Quantum Max Cut on a graph with 7 vertices and 11 edges

On 7 qubits, hᵢⱼ = (1 − SWAPᵢⱼ)/2 projects on a singlet. Bound the top eigenvalue λ of Σ hᵢⱼ over the 11 edges 1–2, 2–3, 2–4, 2–5, 2–6, 3–4, 3–6, 4–5, 5–6, 5–7, 6–7.

Bounds are rounded outwards (lower ones down, upper ones up). Percentages come from the printed bounds, and the share of λ that the matching achieves is rounded down.

Any state's score bounds λ from below. A maximum cut, {1,4,6,7} | {2,3,5}, misses 2–3, 2–5, 6–7, and scores 8/2 as a product state. Singlets on the matching 2–6, 3–4, 5–7 leave 1/4 on the other edges, and score 3 + 8/4 = 5.

From above, a star of d edges has Σh ≤ (d+1)/2, so the positive parts of 2⟨h⟩ − 1 form a fractional matching. Its dual, yᵢ + yⱼ ≥ 1 with y = 1 on {2} and 1/2 on {3…7} (0 elsewhere), gives λ ≤ (11 + 3.5)/2 = 7.25.

Squares of Hermitian operators are nonnegative, and expand by h² = h and {hᵢⱼ, hᵢₖ} = (hᵢⱼ + hᵢₖ − hⱼₖ)/2. Images are under (3 4)(5 6).
  (10 − 7h₁₂ − (h₂₃ + h₂₄) − 3(h₂₅ + h₂₆))² = 100 − 63h₁₂ − 12(h₂₃ + h₂₄) − 33(h₂₅ + h₂₆) − 3.5(h₁₃ + h₁₄) − 10.5(h₁₅ + h₁₆) − 0.5h₃₄ − 1.5(h₃₅ + h₃₆ + h₄₅ + h₄₆) − 4.5h₅₆, weight 4
  (6 − 2h₂₃ − 3h₃₄ − 4h₃₆)² = 36 − 13h₂₃ − 18h₃₄ − 22h₃₆ − 3h₂₄ − 4h₂₆ − 6h₄₆, weight 7, 2 images
  (3 − 2(h₂₃ + h₂₆ + h₃₆))² = 9 − 6(h₂₃ + h₂₆ + h₃₆), weight 16, 2 images
  (3 − 2(h₅₆ + h₅₇ + h₆₇))² = 9 − 6(h₅₆ + h₅₇ + h₆₇), weight 42
The weighted sum is ≥ 0, with constant 4×100 + 2×7×36 + 2×16×9 + 42×9 = 1570. Dropping non-edges, each coefficient of −h should reach 256:
  1–2: 4×63 = 252, short by 4
  2–3, 2–4: 4×12 + 7×13 + 7×3 + 16×6 = 256
  2–5, 2–6: 4×33 + 7×4 + 16×6 = 256
  3–4: 4×0.5 + 2×7×18 = 254, short by 2
  3–6, 4–5: 4×1.5 + 7×22 + 16×6 = 256
  5–6: 4×4.5 + 42×6 = 270
  5–7, 6–7: 42×6 = 252, short by 4 each
Since h ≤ 1, λ ≤ (1570 + 14)/256 = 6.1875.

Diagonalization certifies 5.66241 ≤ λ ≤ 5.66242. Measured from the lower end, the stars are 28% off and these squares 9.3%. At level k of a hierarchy, a semidefinite program finds the best sum of squares of degree-k polynomials in Paulis or swaps:
  Pauli level 1 (13 moments): λ ≤ 7.5043, 33% off
  swap level 1 (70 moments): λ ≤ 5.7756, 2.0% off
  Pauli level 2 (70 moments): λ ≤ 5.7233, 1.1% off
  swap level 2 (127 moments, 1 s): λ ≤ 5.66242, <0.001% off

Uncertified ⟨h⟩ at swap level 1 (in brackets, the top eigenstate), for one edge of each symmetry class: 0.77 (0.67) on 1–2, 0.27 (0.31) on 2–3, 0.49 (0.59) on 2–5, 0.78 (0.85) on 3–4, 0.62 (0.43) on 3–6, 0.34 (0.15) on 5–6, 0.56 (0.67) on 5–7. The relaxation puts 7.637 on the 21 pairs within {1…7}, where a total spin ≥ 1/2 allows (7 − 1)(7 + 3)/8 = 7.5. That constraint alone gives 5.7448, closing 27% of the gap.

Total spin 7/2 scores 0. For each lower total spin S, the top eigenvalue, and its bound from swap level 1 with ⟨hS²⟩ = S(S+1)⟨h⟩ imposed:
  S = 5/2, irrep [6,1], dimension 7 − 1 = 6: x/2 ≈ 3.075, where x⁴ − 13x³ + 55x² − 86x + 42 = 0; bound 3.076
  S = 3/2, irrep [5,2], dimension 21 − 7 = 14: 4.864; bound 4.890
  S = 1/2, irrep [4,3], dimension 35 − 21 = 14: 5.662; bound 5.743
Only S = 1/2 has a bound reaching λ.

By the printed squares alone, the matching achieves 5/6.1875 ≥ 80.8% of λ.